One hole at infinite repulsion on a graph of eight sites and eleven bonds

Seven electrons, at most one to a site, move with the hopping T for each spin, whose one-particle matrix is also called T. For this Hamiltonian H, enclose the lowest eigenvalue E₀, and compare it with the fully polarized states, for
  (a) T = (c₁†c₂ + c₂†c₃ + c₂†c₄ + c₂†c₅ + c₂†c₆ + c₃†c₅ + c₄†c₆ + c₅†c₆ + c₅†c₇ + c₆†c₇ + c₆†c₈ + h.c.)
  (b) T = (c₁†c₂ + c₂†c₃ + 3c₂†c₄ + c₂†c₅ + c₂†c₆ + c₃†c₅ + 3c₄†c₆ + c₅†c₆ + c₅†c₇ + c₆†c₇ + c₆†c₈ + h.c.)
  (c) T = (3c₁†c₂ + 2c₂†c₃ + 3c₂†c₄ + c₂†c₅ + 2c₂†c₆ + 2c₃†c₅ + 3c₄†c₆ + c₅†c₆ + 2c₅†c₇ + 2c₆†c₇ + 3c₆†c₈ + h.c.)
  (d) T = (2c₁†c₂ + 2c₂†c₃ + 3c₂†c₄ + c₂†c₅ + 3c₂†c₆ + c₃†c₅ + 3c₄†c₆ + c₅†c₆ + c₅†c₇ + 2c₆†c₇ + 2c₆†c₈ + h.c.)

Bounds are rounded outwards (lower ones down, upper ones up). Percentages come from the rounded numbers as printed.

(a) Split a state by the hole's site. Each hop maps one part unitarily onto another, so by Cauchy–Schwarz the energy is at least that of one particle whose amplitudes are the parts' norms, with every hopping negative (Nagaoka). For a positive vector, the least ratio of image to vector bounds that matrix from below. The negative hoppings map (5, 17, 10, 10, 16, 17, 10, 5) to (−17, −58, −33, −34, −54, −58, −33, −17), so E₀ ≥ −58/17 ≥ −3.4118.

Among polarized electrons the hole moves with −T. Here −T already has only negative hoppings, so a polarized state is a ground state. The amplitudes (2, 7, 4, 4, 6, 7, 4, 2) go to (−7, −23, −13, −14, −22, −23, −13, −7), and ⟨H⟩ = −642/190 = −321/95 ≤ −3.3789.

Hence −3.4118 ≤ E₀ ≤ −3.3789, a gap of 0.97% of the trial energy's depth below the spectrum's mean (at 0). Numerically (uncertified) E₀ ≈ −3.3839, so the lower bound has 85% of the slack.

(b) The negative hoppings map (3, 16, 5, 18, 8, 16, 5, 3) to (−16, −86, −24, −96, −42, −86, −24, −16), so E₀ ≥ −43/8 = −5.375.

Here −T already has only negative hoppings, so a polarized state is a ground state. The amplitudes (1, 6, 2, 7, 3, 6, 2, 1) go to (−6, −33, −9, −36, −16, −33, −9, −6), and ⟨H⟩ = −744/140 = −186/35 ≤ −5.3142.

Hence −5.375 ≤ E₀ ≤ −5.3142, a gap of 1.1% of the trial energy's depth below the spectrum's mean (at 0). Numerically E₀ ≈ −5.3255, so the lower bound has 81% of the slack.

(c) The negative hoppings map (10, 24, 11, 20, 13, 24, 11, 10) to (−72, −173, −74, −144, −92, −173, −74, −72), so E₀ ≥ −173/24 ≥ −7.2084.

Here −T already has only negative hoppings, so a polarized state is a ground state. The amplitudes (3, 7, 3, 6, 4, 7, 3, 3) go to (−21, −51, −22, −42, −26, −51, −22, −21), and ⟨H⟩ = −1328/186 = −664/93 ≤ −7.1397.

Hence −7.2084 ≤ E₀ ≤ −7.1397, a gap of 0.96% of the trial energy's depth below the spectrum's mean (at 0). Numerically E₀ ≈ −7.1457, so the lower bound has 91% of the slack.

(d) The negative hoppings map (6, 21, 7, 18, 8, 21, 7, 6) to (−42, −151, −50, −126, −56, −151, −50, −42), so E₀ ≥ −151/21 ≥ −7.1905.

Here −T already has only negative hoppings, so a polarized state is a ground state. The amplitudes (2, 6, 2, 5, 2, 6, 2, 2) go to (−12, −43, −14, −36, −16, −43, −14, −12), and ⟨H⟩ = −832/117 = −64/9 ≤ −7.1111.

Hence −7.1905 ≤ E₀ ≤ −7.1111, a gap of 1.1% of the trial energy's depth below the spectrum's mean (at 0). Numerically E₀ ≈ −7.1271, so the lower bound has 80% of the slack.